Which of these steps are valid? Checking proposed lower bounds for the ⁵S° energy of Ag⁴¹⁺

In Ag⁴¹⁺, N = 6 electrons move around a fixed nucleus of charge Z = 47. In atomic units their nonrelativistic Hamiltonian is H = Σ h_i + Σ 1/r_ij, with h = −½∇² − Z/r and the second sum over the 15 pairs. We bound E, the lowest energy with total spin S = 2, orbital angular momentum L = 0 and odd parity, in the continuum and not just in a basis set. H conserves those and the z components of S and L, so we fix them all. States and levels of H always mean those of this sector. Working is shown rounded, but the final bounds have been verified in interval arithmetic from the exact integrals. Bounds on E are rounded outwards, and other bounds may be too. Some working uses unrounded values, so its last digits may not match, and a number printed as zero may only be small.

Shells and pairs
The levels of h are −Z²/2n², which is −1104.5 for the K shell (1s) and −276.125 for the L shell (2s and 2p). Call everything orthogonal to them external, or X. There h ≥ −Z²/18 = −122.7. The lowest occupation of the shells is K²L⁴, with a one-electron energy of −(3/2)Z² = −3313.5. Its only ⁵S° term comes from the configuration 1s² 2s 2p³. Call it Φ. Here are the hydrogenic pair states, with the mean number of pairs that Φ has in each.
pair | number | ⟨r₁₂⟩ | ⟨1/r₁₂⟩
1s² ¹S | 1 | 0.04654 | 29.38
1s2s ¹S | 1/2 | 0.1313 | 10.90
1s2s ³S | 3/2 | 0.1332 | 8.833
1s2p ¹P° | 3/2 | 0.1087 | 12.21
1s2p ³P° | 9/2 | 0.1145 | 10.61
2s² ¹S | 0 | 0.1801 | 7.068
2s2p ¹P° | 0 | 0.1431 | 8.996
2s2p ³P° | 3 | 0.1895 | 6.242
2p² ¹S | 0 | 0.1454 | 10.19
2p² ³P | 3 | 0.1536 | 7.711
2p² ¹D | 0 | 0.1503 | 8.702
The pairs 2s² ¹S and 2p² ¹S have the same symmetry. The element between them is 0.04016 for r₁₂.

The upper bound
Summed over the pairs, the repulsion is 29.38 + (1/2)·10.90 + (3/2)·8.833 + (3/2)·12.21 + (9/2)·10.61 + 3·6.242 + 3·7.711 = 156.0, so the hydrogenic state has the energy −3157.5. With Z − q in place of Z in its orbitals, it has −(3/2)(Z² − q²) + 3.319(Z − q). That is least at q = 1.11, and gives E ≤ −3159.3. Hydrogenic orbitals with the separate charges 46.6 for 1s, 45.5 for 2s and 44.4 for 2p, made orthogonal in order of n, give E ≤ −3160.6.

A valid lower bound to start from
Bazley's inequality says that 1/r₁₂ ≥ Π(Π r₁₂ Π)⁻¹Π for any projector Π on pair states. For each pair we may choose Π according to where the other electrons are, since that commutes with everything that acts on the pair. Take Π to project on the KK, KL or LL pair states, whichever makes the number of K electrons 2. The resulting Hamiltonian conserves the occupation of the shells. With two K electrons, each pair within the K and L shells keeps a repulsion of 1/⟨r₁₂⟩. The exception is 2s² ¹S with 2p² ¹S, whose 2 × 2 matrix has to be inverted. That gives them 5.917 and 7.331, with −1.635 between them. All other pairs keep nothing.

Φ keeps a repulsion of 21.49 + (1/2)·7.617 + (3/2)·7.506 + (3/2)·9.201 + (9/2)·8.734 + 3·5.277 + 3·6.511 = 125.0, which gives an energy of −3188.5. Each other occupation that occurs in the sector has a floor under its energy.
occupation | one-electron energy ≥ | lowest term | repulsion kept | floor
K²L³X | −3160.1 | 1s² 2s 2p² ⁴P | 89.0 | −3071.1
K²L²X² | −3006.7 | 1s² 2s 2p ³P° | 59.5 | −2947.2
Of the remaining occupations that symmetry doesn't rule out, K²LX³ has the lowest floor, −2816.7.
So −3188.5 ≤ E ≤ −3160.6. Here, as exercises, are some proposals for other steps that a proof might take. We set them knowing the answers, and any of them may be wrong on purpose. An operator inequality has to hold in every state, so one test function can refute it, but only an argument can confirm it.

Proposal 1
Give both ψ = 1s2s ¹S and the excited pair ψ′ = 1s3s ¹S some repulsion, with 1/r₁₂ ≥ 6.81|ψ⟩⟨ψ| + 3.1|ψ′⟩⟨ψ′|.
Check: The mean distances are 0.1313 and 0.2892, whose inverses are 7.62 and 3.46, so each term would be valid alone. But the two states have the same symmetry, and r₁₂ has an element of size 0.0387 between them. The sum is valid exactly if the 2 × 2 matrix of r₁₂ is at most diag(1/6.81, 1/3.1). The diagonal margins are 0.0156 and 0.0334, and their geometric mean, 0.0228, has to be at least that element. So the step is false. The second coefficient would have to come down to 1/(0.2892 + 0.0387²/0.0156) = 2.59.

Proposal 2
Replace the repulsion by a simpler function, with 1/r₁₂ ≥ 17 − 55r₁₂.
Check: The function 1/r + 55r is least at r = 1/√55 = 0.135, where it is 14.8. That has to be at least 17, so the step is false. Summed over the pairs of Φ, the right side has the mean 15·17 − 55·2.02 = 144, against the 125 that Bazley's inequality keeps.

Proposal 3
Suppose that an outer electron feels the screening potential 5/(r + 0.016). Make its levels exactly solvable, with 5/(r + 0.016) ≥ 2/r − 0.019/r².
Check: Multiplied by r²(r + 0.016), this says that 3.00r² − 0.0130r + 0.000304 ≥ 0. That needs 0.0130 to be at most 2√(3.00·0.000304) = 0.0604. So the step is valid. The last term lowers (l + ½)² by 0.038, to 2.21 for l = 1. So the 2p level is at least −(47 − 2)²/2(0.5 + √2.21)², or −257.

Proposal 4
Use Onsager's inequality, Σ 1/r_ij ≥ Σ (w∗σ)(r_i) − ½∫σ(w∗σ) − Nw(0)/2 for any charge σ, with w(r) = (1 − exp(−r²/0.048²))/r.
Check: This w is at most 1/r. The argument also needs the w-energy of the electrons minus σ to be nonnegative, so the Fourier transform of w must be nonnegative. That would make w largest at 0. But w(0) = 0, and two opposite unit charges a distance 0.048 apart have the energy w(0) − w(0.048) = −13.2. So the argument is false.

Proposal 5
Use a mean field. Let σ be 1/3 of the spherically averaged density of Φ, and U its potential. Since Coulomb energies are positive, Σ 1/r_ij ≥ Σ U(r_i) − ½∫σU.
Check: The whole density has the classical energy J = 212. So in Φ the right side has the mean (2·1/3 − 1/9)J = 118, and the left side 156. That looks fine. But put one electron at the nucleus, where U = 47.0, and the others far away and far apart. The left side tends to 0, and the right side to 47.0 − 23.5 = 23.5. So the step is false. The positive quantity includes each electron's energy with itself, which is infinite for a point. Onsager's repair spreads each electron over a sphere of radius a, averages U over it, and subtracts N/2a.

Proposal 6
Use Temple's inequality, E ≥ μ − σ²/(β − μ), where μ and σ² are the mean and variance of H in Φ. For the second level β, take μ plus the one-electron energy needed to reach K²L³X.
Check: Here μ = −3157.5 and σ² = 1660. With β = −3004.1, the formula gives −3168.4. The inequality needs β to be above μ, and no higher than the true second level. This β assumes that an excited state has as much repulsion as Φ. But the matrix of H on Φ and the hydrogenic 1s² 2s 2p² 3p states of the same term has a second eigenvalue of −3023.1, and the true second level can only be lower. So the step is false. What we have proved is that H is at least −3071.1 on the sector's states orthogonal to Φ, so by the min-max principle its second level is at least that. With that β, Temple's inequality gives E ≥ −3176.8.

Proposal 7
Let the pair state ψ = 1s2p ¹P° keep more, at the price of an attraction in every other pair state: 1/r₁₂ ≥ 11.4|ψ⟩⟨ψ| − κ(1 − |ψ⟩⟨ψ|), with κ = 100.
Check: This gives up 12.21 − 11.4 = 0.814 in ψ. Test it on f = [1 + c(r₁₂ − ⟨r₁₂⟩)]ψ, which keeps the electrons further apart and has ⟨ψ|f⟩ = 1. With u = ⟨r₁₂⟩⟨1/r₁₂⟩ − 1 = 0.327, its repulsion is ⟨1/r₁₂⟩ − 2cu + c²u⟨r₁₂⟩, and its weight outside ψ is c² times the variance of r₁₂, which is 0.00262. At the worst c, 1.10, we find that ψ must give up at least 0.327²/(0.327·0.109 + 100·0.00262) = 0.360. The step passes that test, but a test is no proof. For a sufficient condition, the Schur complement shows that it is enough to give up 1/(1/Δ + κ/σ²), where Δ = ⟨1/r₁₂⟩ − 1/⟨r₁₂⟩ = 3.01 and σ² = 97.7 is the variance of 1/r₁₂. That comes to 0.738, so the step is valid.